A particle in a floor plan of 14 rectangles

· A B C ·
· D E F G
H I J K ·
L M N · ·

The columns are 1, 2, 2, 4 and 1 wide, and the rows, from the top, 2, 2, 3 and 1 high. Bound the lowest eigenvalue λ of the continuum −∇² in the lettered region, with ψ = 0 on its walls. Is the five-point finite-difference eigenvalue a bound here?

Bounds are rounded outwards (lower ones down, upper ones up). Gaps and percentages come from the printed bounds.

Enlarging the region lowers λ, so the enclosing 10×8 box gives λ ≥ π²(1/100 + 1/64) ≥ 0.2529. Rounding it into a disc of the same area 66 also lowers it (Faber–Krahn), so λ ≥ 2.4048²π/66 ≥ 0.2752. Along a wall-to-wall chord of length ℓ, the kinetic energy is at least π²/ℓ² per unit probability. Summed over the axis-parallel chords through a point, 1/ℓ² is 1/81 + 1/64 = 145/5184 in D, E, I and J; 1/64 + 1/64 = 1/32 in A and B; 1/81 + 1/49 = 130/3969 in F and K; 1/64 + 1/49 = 113/3136 in C; 1/64 + 1/25 = 89/1600 in M and N; 1/81 + 1/16 = 97/1296 in H; and no less in G and L. So λ ≥ 145π²/5184 ≥ 0.2760.

The inscribed 8×7 rectangle ABCDEFIJK gives λ ≤ 113π²/3136 ≤ 0.3557. A better trial state mixes the normalized ground states of three rectangles, each extended by zero: u₁ on ABCDEFIJK (8×7, level 0.3557), u₂ on HIJLMN (5×4, level 1.012) and u₃ on HIJK (9×3, level 1.219). Where they overlap, (∫uᵢuⱼ, ∫∇uᵢ·∇uⱼ) is (0.213, −0.0166) for u₁u₂; (0.487, 0.157) for u₁u₃; (0.603, 0.444) for u₂u₃. These are rounded to the safe side, and ψ = 20u₁ + 3u₂ − u₃ has ∫ψ² ≥ 412.462 and ∫|∇ψ|² ≤ 141.671, so λ ≤ 0.3435.

Hersch's method gives each shared edge its own number p, and adds p∫ψ² over that edge to the energy on one side and −p∫ψ² on the other, which changes nothing in total. Each rectangle then separates into intervals with these Robin coefficients at their ends (∞ at walls), and λ is at least the lowest rectangle's level. The table gives each interval's two coefficients and its ground state, with rounded constants and coordinates measured within the rectangle, and adds up the exact levels, each rounded down.

rectangle | x ends: ground state | y ends: ground state | level ≥
A | (∞, −0.39): sin(0.397x) | (−0.39, ∞): sin(0.397(2−y)) | 0.157 + 0.157 = 0.314
B | (0.39, −0.02): cos(0.376x − 0.80) | (−0.38, ∞): sin(0.414(2−y)) | 0.141 + 0.171 = 0.312
C | (0.02, ∞): sin(0.405(4−x)) | (−0.39, ∞): sin(0.397(2−y)) | 0.164 + 0.157 = 0.321
D | (∞, −0.32): sin(0.501x) | (−0.13, 0.39): sin(0.260(2−y) + 0.59) | 0.251 + 0.067 = 0.318
E | (0.32, 0.02): cos(0.378x − 0.70) | (0.03, 0.38): cos(0.410y − 0.073) | 0.142 + 0.168 = 0.310
F | (−0.02, 1.63): sin(0.328(4−x) + 0.20) | (0.09, 0.39): cos(0.453y − 0.20) | 0.107 + 0.205 = 0.312
G | (−1.63, ∞): sinh(1.46(1−x)) | (∞, ∞): sin(πy/2) | −2.146 + 2.467 = 0.321
H | (∞, −1.12): sinh(0.607x) | (1.2, ∞): sin(0.843(3−y)) | −0.369 + 0.710 = 0.341
I | (1.12, −0.24): sin(0.327x + 0.28) | (0.87, 0.13): sin(0.455y + 0.48) | 0.106 + 0.207 = 0.313
J | (0.24, 0.1): cos(0.396x − 0.54) | (1.19, −0.03): sin(0.392y + 0.32) | 0.156 + 0.153 = 0.309
K | (−0.1, ∞): sin(0.316(4−x)) | (∞, −0.09): sin(0.459y) | 0.099 + 0.210 = 0.309
L | (∞, −0.66): sin(0.976x) | (∞, −1.2): sinh(0.790y) | 0.953 − 0.625 = 0.328
M | (0.66, −0.33): sinh(0.208x + 0.33) | (∞, −0.87): sin(0.616y) | −0.044 + 0.380 = 0.336
N | (0.33, ∞): sin(0.952(2−x)) | (∞, −1.19): sinh(0.769y) | 0.906 − 0.593 = 0.313

Hence λ ≥ 0.309, set by J and K. Subdividing tightens this. Each row below uses the optimal p on its grid for the lower bound, and Rayleigh–Ritz with piecewise biquadratic functions for the upper one. Graded parts grow as 1:3:5:… from both ends.

parts per side | numbers p | functions | lower | upper | gap/upper | time
1 | 19 | 39 | 0.312 | 0.328 | 4.9% | 9 ms
2 equal | 94 | 189 | 0.3171 | 0.3253 | 2.5% | 20 ms
4 equal | 412 | 825 | 0.3204 | 0.3245 | 1.3% | 60 ms
8 equal | 1720 | 3441 | 0.3223 | 0.3242 | 0.59% | 0.2 s
8 graded | 1720 | 3441 | 0.32312 | 0.32399 | 0.27% | 0.3 s
16 graded | 7024 | 14049 | 0.32370 | 0.32396 | 0.080% | 1.1 s

The certificate's 0.309 closes 69% of the gap between the chords' 0.2760 and the upper bound 0.32396.

On a box, the five-point Laplacian always underestimates λ. On this region it gives, in floating point:

spacing | inner points | eigenvalue | verdict
1/2 | 229 | 0.32662 | too high
1/3 | 541 | 0.32569 | too high
1/4 | 985 | 0.32520 | too high
1/6 | 2269 | 0.32472 | too high
1/8 | 4081 | 0.32449 | too high
1/12 | 9289 | 0.32427 | too high

So it is not a lower bound here.